A two-dimensional donor with Rashba coupling, in an in-plane Zeeman field

In effective atomic units, H = ½p² + 1.5(σ_xp_y − σ_yp_x) − 2σ_x − 1/r, with Pauli matrices σ. Enclose E, the lowest level with even parity under x → −x combined with σ_x, in the 2D continuum.

Bounds are rounded outwards (lower ones down, upper ones up). Gaps and percentages come from the printed numbers.

Without the attraction, H₀ has the lowest band ½p² − √((1.5p_y − 2)² + (1.5p_x)²). At its minimum the spin lies along the field, and the energy is E₀ = −1.5²/2 − 2 = −3.125. Below, a label (m, spin) stands for its normalized projection on the mirror sector, so that m = 0 with ↑ has the spinor (|↑⟩ + |↓⟩)/√2.

Absorbing the coupling into a matrix gauge field costs at most (2.25 + 2.25)/2, so the diamagnetic inequality gives E ≥ −2 − 2.25 − 2 = −6.25. Giving 0.285p² to the attraction puts its lowest level in this sector, n = 1/2, at −2/0.57. Then the band of H₀ − 0.285p² starts at −1.5²/0.86 − 2 = −397/86. Together, E ≥ −8.126. From above, the trial function e^(−λr) with n, m, spin = 1/2, 0, ↑ has ⟨H⟩ = 0.5λ² − 2λ − 2, and λ = 2 gives E ≤ −4.

To prove E ≥ ε, show that H − ε has no negative eigenvalue. For a share t of the kinetic energy, write H − ε = [t(p² + λ²)/2 − 1/r] + W. The bracket is diagonal in the Sturmians, which are Coulomb functions with the common exponent λ and ⟨1/r⟩ = 1. Its entries are tλn − 1, with n = radial nodes + |m| + ½, so only the first few are negative. If W ≥ 0, then W ≥ WP(PWP)⁻¹PW for any projector P (Aronszajn), and with P on a few Sturmians that leaves a finite matrix. For one function φ, with w = ⟨s, Wφ⟩ on each Sturmian s, the determinant changes sign, so that one negative eigenvalue is lifted, if ⟨φ, Wφ⟩ + Σw²/(tλn − 1) < 0. Sturmians left out of a table have w = 0.

Take t = 0.46, λ = 3 and ε = −6.16. Then the band of H₀ − 0.23p² starts at −1.5²/1.08 − 2 = −49/12. That is at least ε + tλ²/2 = −4.09, so W ≥ 0. For the single Sturmian φ with n, m, spin = 1/2, 0, ↑,
  Wφ = [0.81/r + 1.66 + 1.5(σ_xp_y − σ_yp_x) − 2σ_x]φ.
The table has each operator's element between s and φ at λ = 1. By scaling, w is their sum with the weights 1.66/3 ≈ 0.55333, 1.5 and −2/3 ≈ −0.66667, plus 0.81 for s = φ.
s (n, m, spin) | overlap | σ_xp_y − σ_yp_x | σ_x | w | tλn − 1 | w²/(tλn − 1)
1/2, 0, ↑ | 1/2 | 0 | 1/2 | 0.7533 | −0.31 | −1.831
3/2, 0, ↑ | −1/2 | 0 | −1/2 | 0.05667 | 1.07 | 0.0030
3/2, 1, ↓ | 0 | √2/2 | 0 | 1.061 | 1.07 | 1.052
The last column and ⟨φ, Wφ⟩ = 0.7533 add up to −0.023 < 0. That lifts the bracket's only negative entry, so E ≥ −6.16.

A mixture φ = Σ c·s does better, at t = 0.39, λ = 3 and ε = −5.61. Then the band of H₀ − 0.195p² starts at −1.5²/1.22 − 2 = −469/122. That covers ε + tλ²/2 = −3.855. With ⟨X⟩ for ⟨s, Xφ⟩ at λ = 3,
  w = ⟨s, Wφ⟩ = 1.83·n·c + 1.11⟨1⟩ + 1.5⟨σ_xp_y − σ_yp_x⟩ − 2⟨σ_x⟩.
s (n, m, spin) | c | ⟨1⟩ | ⟨σ_xp_y − σ_yp_x⟩ | ⟨σ_x⟩ | w | tλn − 1 | w²/(tλn − 1)
1/2, 0, ↑ | 20 | 3.500 | −3.536 | 3.500 | 9.881 | −0.415 | −235.3
3/2, 0, ↑ | −1 | −3.8333 | 0 | −3.8333 | 0.6666 | 0.755 | 0.59
3/2, 1, ↑ | −1 | −0.5000 | 0 | −2.500 | 1.700 | 0.755 | 3.828
3/2, 1, ↓ | −5 | −2.5000 | 14.142 | −0.50000 | 5.713 | 0.755 | 43.23
5/2, 0, ↑ | 0 | 0.3333 | 3.536 | 0.3333 | 5.007 | 1.925 | 13.02
5/2, 1, ↑ | 0 | 0.2887 | 0 | 1.443 | −2.566 | 1.925 | 3.420
5/2, 1, ↓ | 0 | 1.44338 | −1.22474 | 0.288675 | −0.8123 | 1.925 | 0.34
5/2, 2, ↓ | 0 | 0 | −1.732 | 0 | −2.598 | 1.925 | 3.506
Here Σ cw = 166.7 and the last column sums to −167.4. Their total is negative, so E ≥ −5.61.

Now P takes all Sturmians with n ≤ N. The upper bound is Rayleigh–Ritz's in the same shells, with its own λ, and both are checked in interval arithmetic.
N | functions | λ | t | lower | upper | gap/binding | seconds, given λ
1/2 | 1 | 2.9 | 0.47 | −6.20 | −4.0 | 0.92 | 0.009
3/2 | 4 | 3 | 0.39 | −5.603 | −5.39 | 0.089 | 0.009
5/2 | 9 | 2.5 | 0.46 | −5.5351 | −5.511 | 0.010 | 0.009
9/2 | 25 | 3 | 0.38 | −5.526209 | −5.52592 | 1.2e-4 | 0.01
13/2 | 49 | 3 | 0.38 | −5.5261123 | −5.5261090 | 1.4e-6 | 0.01
19/2 | 100 | 3 | 0.38 | −5.5261111892 | −5.5261111857 | 1.5e-9 | 0.02
λ and t are only roughly tuned in each row, so a row can do worse than an earlier bound. The binding energy obeys 2.4011111857 ≤ E₀ − E ≤ 2.4011111892, and relative gaps use its lower end. The earlier lower bounds fall short of the best upper one by 30% (diamagnetic inequality), 108% (shared kinetic energy), 26% (one-function projection) and 3.5% (mixture).

Perturbation theory from −2 adds −2 at first order, and −2.25 (|m| = 1) at second order. Its total, −6.250, is below the best lower bound by 30% of the binding energy.

Keeping only the lowest angular momenta, at N = 9/2 and the same λ, with t searched afresh:
max abs(m) | its weight in ψ at N = 19/2 (uncertified) | lower | upper
0 | 0.7553 | −6.10 | −3.9
1 | 0.2363 | −5.551 | −5.488
2 | 0.0081 | −5.52673 | −5.5249
3 | 2.2e-4 | −5.52622 | −5.52590

The best Ritz function's moments (uncertified), with the first trial's in brackets, are ⟨1/r⟩ ≈ 4.46 (4.00), ⟨r⟩ ≈ 0.433 (0.500), ⟨σ_xp_y − σ_yp_x⟩ ≈ −1.95 (0) and ⟨σ_x⟩ ≈ 0.916 (1.00).

Other levels, bounded the same way:
sector | level | lower | upper | level − E ≥ | ≤
odd mirror parity | 1 | −3.6197 | −3.6196 | 1.9064 | 1.9066

Varying the Zeeman field:
Zeeman field | E₀ | binding at least | at most
0 | −1.125 | 2.7053 | 2.7056
1 | −2.125 | 2.5089 | 2.5090
2 | −3.125 | 2.4011 | 2.4012
4 | −5.125 | 2.2845 | 2.2846
8 | −9.125 | 2.1823 | 2.1824